Frustrating spins 1 on a vertex-sharing pair of tetrahedra

All 7 sites have spin s = 1. H = Σ J Sᵢ·Sⱼ over 12 bonds:
J = 2 on 1–2, 1–3, 2–4, 3–4, 4–6, 4–7
J = 1 on 4–5
J = x on 1–4, 2–3, 5–6, 5–7, 6–7
As x rises from 0, bound the first point x* at which the ground state's total spin changes.

Bounds are rounded outwards (lower ones down, upper ones up), and the intercepts and slopes of the states' lines are rounded up. Percentages come from the printed bounds.

Write H = A + xB. For x ≤ 0, Lieb–Mattis applies to the sublattices {1,4} and {2,3,5,6,7}, of spins 2×1 = 2 and 5×1 = 5, so S = 3. Let E be the lowest energy with S = 3, and F that of the other 7 sectors. Certified diagonalization (<0.1 s) gives, at x = 0:
S | multiplets | energy ≥ | slope ⟨B⟩ ≤
0 | 36 | −12.768 | −0.709
1 | 91 | −14.650 | 0.131
2 | 105 | −15.457 | 2.053
3 | 84 | −16.470 | 4.860
4 | 49 | −12.921 | 4.377
5 | 21 | −7.417 | 3.820
6 | 6 | 1.739 | 4.479
The one sector left out has energy ≥ 12.999.

Split B into solvable pieces, with S(…) summing spins:
  0.5 S(5,6,7)² ≥ 0
  S₁·S₄ ≥ −1×(1 + 1) = −2
  S₂·S₃ ≥ −1×(1 + 1) = −2
Subtract the squares' s(s+1) terms, 1.5×2 = 3. So B ≥ −2 − 2 − 3 = −7. By Weyl, F ≥ −15.457 − 7x while E's state at x = 0 gives E ≤ −16.469 + 4.86x, so x* ≥ 1.012/11.86 ≥ 0.0853.

E and F are concave, so they lie above their chords and below their states' lines ⟨A⟩ + x⟨B⟩. The spin holds while one of E's lines is under F's chords, and has changed once one of F's lines is under E's chords. A coarse scan first finds the spin changed at x = 0.5, so start there.
x = 0.5: E ≥ −14.053 with line −16.454 + 4.803x, and F ≥ −14.626 (S = 1) with line −14.618 − 0.015x.
  −16.454 + 4.803x minus F's chord is −0.997 at 0 and 0.5735 at 0.5, so x* ≥ 0.5×0.997/1.5705 ≥ 0.317.
  S = 2's line from x = 0, −15.456 + 2.053x, minus E's chord is 1.014 at 0 and −0.3765 at 0.5, so x* ≤ 0.5×1.014/1.3905 ≤ 0.365.
x = 0.35: E ≥ −14.775 with line −16.463 + 4.824x, and F ≥ −14.771 (S = 2) with line −15.433 + 1.896x.
  [0, 0.35] is safe: at worst, at 0.35, −14.774 < −14.771.
  −16.463 + 4.824x minus F's chord is −0.0036 at 0.35 and 0.575 at 0.5, so x* ≥ 0.35 + 0.15×0.0036/0.5786 ≥ 0.3509.
  −15.433 + 1.896x minus E's chord is 0.0056 at 0.35 and −0.432 at 0.5, so x* ≤ 0.35 + 0.15×0.0056/0.4376 ≤ 0.3520.

So 0.3509 ≤ x* ≤ 0.3520. The width is 0.31% of the lower end, and Weyl's bound reached 24% of that end. To first order in x, S = 2 would cross at (−15.457 + 16.47)/(4.86 − 2.053) ≈ 0.361. Classical spins start to cant near 0.400. Further diagonalization finds a ground state with S = 2 at x = 0.353; S = 1 at x = 0.5, 1 and 1.5; S = 0 at x = 2, 3, 5 and 10.